Frustrating spins 1 on a polyhedron of 6 triangles and 3 quadrilaterals

All 8 sites have spin s = 1. H = Σ J Sᵢ·Sⱼ over 15 bonds:
J = 4 on 3–7, 5–8
J = 1 on 1–8, 2–3, 3–4, 3–5, 6–8, 7–8
J = x on 1–2, 1–7, 2–5, 4–5, 4–7, 5–6, 6–7
As x rises from 0, bound the first point x* at which the ground state's total spin changes.

Bounds are rounded outwards (lower ones down, upper ones up), and the intercepts and slopes of the states' lines are rounded up. Percentages come from the printed bounds.

Write H = A + xB. For x ≤ 0, Lieb–Mattis applies to the sublattices {1,2,4,5,6,7} and {3,8}, of spins 6×1 = 6 and 2×1 = 2, so S = 4. Let E be the lowest energy with S = 4, and F that of the other 8 sectors. Certified diagonalization (<0.1 s) gives, at x = 0:
S | multiplets | energy ≥ | slope ⟨B⟩ ≤
0 | 91 | −17.697 | −2.583
1 | 232 | −17.884 | −1.455
2 | 280 | −18.196 | 0.422
3 | 238 | −18.575 | 2.780
4 | 154 | −18.987 | 5.515
5 | 76 | −13.638 | 5.186
6 | 28 | −6.708 | 5.290
7 | 7 | 2.783 | 6.102
The one sector left out has energy ≥ 13.999.

Split B into solvable pieces, with S(…) summing spins:
  S₅·S(2,4,6) ≥ −1×(3 + 1) = −4; likewise S₇·S(1,4,6)
  S₁·S₂ ≥ −1×(1 + 1) = −2
So B ≥ −2×4 − 2 = −10. By Weyl, F ≥ −18.575 − 10x while E's state at x = 0 gives E ≤ −18.986 + 5.515x, so x* ≥ 0.411/15.515 ≥ 0.0264.

E and F are concave, so they lie above their chords and below their states' lines ⟨A⟩ + x⟨B⟩. The spin holds while one of E's lines is under F's chords, and has changed once one of F's lines is under E's chords. A coarse scan first finds the spin changed at x = 0.5, so start there.
x = 0.5: E ≥ −16.688 with line −18.199 + 3.024x, and F ≥ −19.149 (S = 0) with line −17.579 − 3.136x.
  −18.986 + 5.515x minus F's chord is −0.411 at 0 and 2.9205 at 0.5, so x* ≥ 0.5×0.411/3.3315 ≥ 0.061.
  −17.579 − 3.136x minus E's chord is 1.408 at 0 and −2.459 at 0.5, so x* ≤ 0.5×1.408/3.867 ≤ 0.19.
x = 0.1: E ≥ −18.447 with line −18.974 + 5.275x, and F ≥ −18.327 (S = 3) with line −18.545 + 2.198x.
  [0, 0.1] is safe: at worst, at 0.1, −18.446 < −18.327.
  −18.974 + 5.275x minus F's chord is −0.1195 at 0.1 and 2.8125 at 0.5, so x* ≥ 0.1 + 0.4×0.1195/2.932 ≥ 0.116.
  −18.545 + 2.198x minus E's chord is 0.1218 at 0.1 and −0.758 at 0.5, so x* ≤ 0.1 + 0.4×0.1218/0.8798 ≤ 0.156.
x = 0.17: E ≥ −18.085 with line −18.945 + 5.062x, and F ≥ −18.196 (S = 2) with line −18.123 − 0.419x.
  −18.974 + 5.275x minus F's chord is −0.1195 at 0.1 and 0.11875 at 0.17, so x* ≥ 0.1 + 0.07×0.1195/0.23825 ≥ 0.1351.
  −18.545 + 2.198x minus E's chord is 0.1218 at 0.1 and −0.08634 at 0.17, so x* ≤ 0.1 + 0.07×0.1218/0.20814 ≤ 0.1410.
x = 0.138: E ≥ −18.2484 with line −18.9609 + 5.1642x, and F ≥ −18.2468 (S = 3) with line −18.5207 + 1.9854x.
  [0.1, 0.138] is safe: at worst, at 0.138, −18.248 < −18.247.
  −18.9609 + 5.1642x minus F's chord is −0.0014404 at 0.138 and 0.113014 at 0.17, so x* ≥ 0.138 + 0.032×0.0014404/0.1144544 ≥ 0.1384.
  −18.5207 + 1.9854x minus E's chord is 0.0016852 at 0.138 and −0.098182 at 0.17, so x* ≤ 0.138 + 0.032×0.0016852/0.0998672 ≤ 0.1386.

So 0.1384 ≤ x* ≤ 0.1386. The width is 0.14% of the lower end, and Weyl's bound reached 19% of that end. To first order in x, S = 3 would cross at (−18.575 + 18.987)/(5.515 − 2.78) ≈ 0.151. Classical spins start to cant near 0.200. Further diagonalization finds a ground state with S = 3 at x = 0.139; S = 0 at x = 0.5; S = 1 at x = 1; S = 2 at x = 1.5, 2, 3, 5 and 10.